Three electrons in a harmonic trap with a barrier, in one dimension

Three electrons (ħ = m = 1) move in the continuum on the whole line, in the potential v(x) = 0.25x² + exp(−x²). They have the softened Coulomb repulsion w(r) = 1/√(r² + 0.25). E is the lowest doublet, and E′ the lowest quartet.

Bounds, including those on orbital energies and Onsager's cost, are rounded outwards (lower ones down, upper ones up). Gaps and the percentage recovered come from the printed numbers.

Cutting the line at ±6 with Neumann conditions can only lower E, and v ≥ 9.000 outside. With one, two or three electrons out there, their repulsion dropped and the rest bounded as below, the energy is at least 2.586 + 9.000 = 11.586, 0.926 + 2 × 9.000 = 18.926 or 3 × 9.000 = 27.000. So a lower bound for |x| < 6 holds on the whole line, up to 11.586.

Inside the cuts, orbitals 1 to 5 have energies of at least 0.926, 1.295, 2.020, 2.658, 3.351. Dropping w gives E ≥ 2 × 0.926 + 1.295 = 3.147.

Onsager: w is positive definite, so the three electrons with countercharges 0.8, 0.8 and 0.8 at −1.75, 0 and 1.75 have energy ≥ 0, self-terms included. In place of their repulsion, v gains 0.8w(|x + 1.75|) + 0.8w(|x|) + 0.8w(|x − 1.75|), at a cost of ½(3 + 0.8² + 0.8² + 0.8²)w(0) + 1.28w(1.75) + 0.64w(3.5) ≤ 5.805. The new levels inside the cuts give E ≥ 2 × 2.975 + 3.220 − 5.805 = 3.365, recovering 11% of w's effect (about 2.04).

A preliminary trial state gives E ≤ 5.2. Bazley's inequality w ≥ P[P(w + c)⁻¹P]⁻¹P − c holds for any projection P and shift c > 0. If P keeps the orbital products with energy under the cutoff 5.2 + 3c, all others stay at or above 5.2, and a finite matrix gives the bound. Projected singly, the pairs in the orbitals (1,1,2), even or odd under exchange, would trade means for harmonic means:
pair | number | ⟨w⟩ | 1/⟨1/(w + 0.1)⟩ − 0.1
(1,1) even | 1 | 0.961 | 0.721
(1,2) odd | 1.5 | 0.822 − 0.338 ≈ 0.484 | 0.423
(1,2) even | 0.5 | 0.822 + 0.338 ≈ 1.160 | 0.934
First order is about 3.147 + 0.961 + 1.5 × 0.484 + 0.5 × 1.160 ≈ 5.414. The cutoff 5.5 keeps 13 doublets and gives 5.124. The best trial state's main configurations in the first eight orbitals have these uncertified weights.
orbitals | energy | in that matrix's lowest state | in the best trial state
(1,1,2) | 2 × 0.926 + 1.295 = 3.147 | 0.8875 | 0.8543
(1,2,3) | 0.926 + 1.295 + 2.020 = 4.241 | 0.0789 | 0.0857
(1,1,4) | 2 × 0.926 + 2.658 = 4.510 | 0.0271 | 0.0360
(2,3,3) | 1.295 + 2 × 2.020 = 5.335 | 0.0051 | 0.0082
(1,2,5) | 0.926 + 1.295 + 3.351 = 5.572 | left out | 0.0047
(1,3,4) | 0.926 + 2.020 + 2.658 = 5.604 | left out | 0.0038
(2,2,4) | 2 × 1.295 + 2.658 = 5.248 | 0.0014 | 0.0022
all others | – | under 0.0005 | 0.0051

Rayleigh–Ritz with walls at ±6 gives upper bounds, and gaps are relative to w's effect, 2.04.
c | cutoff | Neumann states | lower | upper | gap | time
0.1 | 5.5 | 13 | 5.12 | 5.23 | 5.4% | 50 ms
0.7 | 7.3 | 39 | 5.174 | 5.195 | 1.0% | 60 ms
1.5 | 9.7 | 113 | 5.1838 | 5.1903 | 0.32% | 80 ms
3 | 14.2 | 404 | 5.1874 | 5.1889 | 0.074% | 0.20 s
5 | 20.2 | 1087 | 5.18822 | 5.18859 | 0.018% | 0.96 s
So 5.18822 ≤ E ≤ 5.18859. The trial state has ⟨Σw⟩ ≈ 1.83 and largest natural occupations 1.926, 0.998, 0.064, 0.009.

The same method encloses the other state.
state | bound without w (inside the cuts) | main orbitals and weight | lower | upper | minus E
lowest quartet | 4.241 | (1,2,3), 95% | 5.739298 | 5.739371 | [0.550708, 0.551151]

Other repulsions give:
w | E | E′ − E
0.1/√(r² + 0.25) | [3.37195, 3.37203] | [1.02704, 1.02714]
0.25/√(r² + 0.25) | [3.69910, 3.69941] | [0.93194, 0.93229]
0.5/√(r² + 0.25) | [4.22135, 4.22224] | [0.78799, 0.78899]
1.5/√(r² + 0.25) | [6.0592, 6.0606] | [0.37268, 0.37437]